The order of the low levels of He₂H³⁺ (line with spacings R and 5R/4, R = 1.25 bohr)

Two electrons move in the continuum around fixed nuclei: He(1), H and He(2) lie on a line in that order, with spacings R and 5R/4, where R = 1.25. In atomic units Ĥ = h₁ + h₂ + 1/r₁₂, with h = −∇²/2 − 2/r_He(1) − 1/r_H − 2/r_He(2). Energies omit the nuclear repulsion, 2/1.25 + 2/1.563 + 4/2.813 ≈ 4.302. The point group is C∞v, of whose rotations about the z axis only multiples of 45° are used to sort the states. Levels are numbered 1¹Σ⁺, 2¹Σ⁺, … in each sector. How much of their order can be proved?

Bounds are rounded outwards (lower ones down, upper ones up). Gaps come from the printed numbers.

The states of h below −0.57 are counted by the eigenvalues above 1 of its Birman–Schwinger kernel. Expanding that in 1950 Sturmians, with a bound on the rest, shows that eigenvalue number 32 is at most 0.965, so there are only 31: 11×σ + 6×π + 3×δ + φ. Gaussian orbitals |i⟩ approximate those, and 3×π + 4×σ + δ more allow for correlation. Bounds on their residuals prove h ≥ Σ eᵢ|i⟩⟨i| − 0.57(1 − P), where P projects on all 43. These are the main ones used below, with their radius about the centre of charge, their mean inverse distance from each kind of centre (which shows where they sit) and their e:

orbital | √⟨r²⟩ | ⟨1/r_He(1)⟩ | ⟨1/r_H⟩ | ⟨1/r_He(2)⟩ | e
1σ | 1.36 | 1.51 | 1.04 | 0.66 | −3.673
2σ | 1.57 | 0.79 | 0.70 | 1.65 | −3.351
3σ | 1.50 | 0.92 | 1.18 | 0.82 | −2.234
1π | 1.91 | 0.56 | 0.66 | 0.51 | −1.823
4σ | 2.7 | 0.50 | 0.51 | 0.42 | −1.472

Without repulsion a configuration has its bare energy, the sum of its e. A state with an electron outside P is only known to lie above −3.673 − 0.57 = −4.243, a ceiling on every bound from these orbitals. Bazley's projection restores part of the repulsion: by Cauchy–Schwarz, 1/r₁₂ is at least the operator that is (Q r₁₂ Q)⁻¹ on a set Q of configurations and 0 elsewhere, so that replacement lowers every level. Here Q holds all 1849 products, and the true Ĥ in the same space gives upper bounds (40 s). Each gap is relative to the level's distance below the one-electron ion at −3.671.

level | leading configuration (uncertified) | its bare energy | lower | upper | gap
1¹Σ⁺ | (1σ)² 64% | −3.673 − 3.673 = −7.346 | −6.693 | −6.678 | 0.50%
1³Σ⁺ | 1σ 2σ 99% | −3.673 − 3.351 = −7.024 | −6.606 | −6.600 | 0.20%
2¹Σ⁺ | 1σ 2σ 59% | −3.673 − 3.351 = −7.024 | −6.143 | −6.076 | 2.8%
3¹Σ⁺ | (2σ)² 73% | −3.351 − 3.351 = −6.702 | −5.815 | −5.752 | 3.0%
2³Σ⁺ | 1σ 3σ 98% | −3.673 − 2.234 = −5.907 | −5.331 | −5.315 | 0.97%
4¹Σ⁺ | 1σ 3σ 85% | −3.673 − 2.234 = −5.907 | −5.094 | −5.019 | 5.6%
3³Σ⁺ | 2σ 3σ 97% | −3.351 − 2.234 = −5.585 | −5.056 | −5.042 | 1.0%
1³Π | 1σ 1π 95% | −3.673 − 1.823 = −5.496 | −5.017 | −5.009 | 0.60%
1¹Π | 1σ 1π 90% | −3.673 − 1.823 = −5.496 | −4.967 | −4.954 | 1.0%
5¹Σ⁺ | 2σ 3σ 83% | −3.351 − 2.234 = −5.585 | −4.861 | −4.793 | 6.1%
4³Σ⁺ | 1σ 4σ 89% | −3.673 − 1.472 = −5.145 | −4.765 | −4.758 | 0.64%

The same calculation puts every other level at −4.750 or above, so exactly 5·1 + 1·2 + 4·3 + 1·6 = 25 states lie lower, counting each level's spin and spatial degeneracy. The proved order is 1¹Σ⁺ < 1³Σ⁺ < 2¹Σ⁺ < 3¹Σ⁺ < 2³Σ⁺ < {4¹Σ⁺, 3³Σ⁺} < 1³Π < 1¹Π < 5¹Σ⁺ < 4³Σ⁺, with overlapping enclosures in braces. Repulsion puts 1¹Π below 5¹Σ⁺, although 1σ 1π starts 0.089 above 2σ 3σ.

Separate Temple–Lehmann bounds with correlated Gaussians narrow 1¹Σ⁺ to [−6.680289, −6.6802517], 1³Σ⁺ to [−6.6005018, −6.6004823], 2¹Σ⁺ to [−6.083616, −6.083528], 3¹Σ⁺ to [−5.75924, −5.75909] and 1³Π to [−5.01196, −5.01080].

Where one configuration makes up at least half of both a triplet and a singlet of the same symmetry, the best of these enclosures test Hund's rule. The means are those of the pure configuration in each spin:

configuration | levels | ⟨r₁₂⟩ | ⟨1/r₁₂⟩ | singlet − triplet | lower level
1σ 2σ | 1³Σ⁺, 2¹Σ⁺ | 2.55, 1.60 | 0.432, 0.951 | [0.5168663, 0.5169738] | triplet
1σ 3σ | 2³Σ⁺, 4¹Σ⁺ | 1.90, 1.67 | 0.612, 0.931 | [0.221, 0.312] | triplet
2σ 3σ | 3³Σ⁺, 5¹Σ⁺ | 2.24, 1.71 | 0.554, 0.841 | [0.181, 0.263] | triplet
1σ 1π | 1³Π, 1¹Π | 2.25, 2.05 | 0.521, 0.626 | [0.04380, 0.05796] | triplet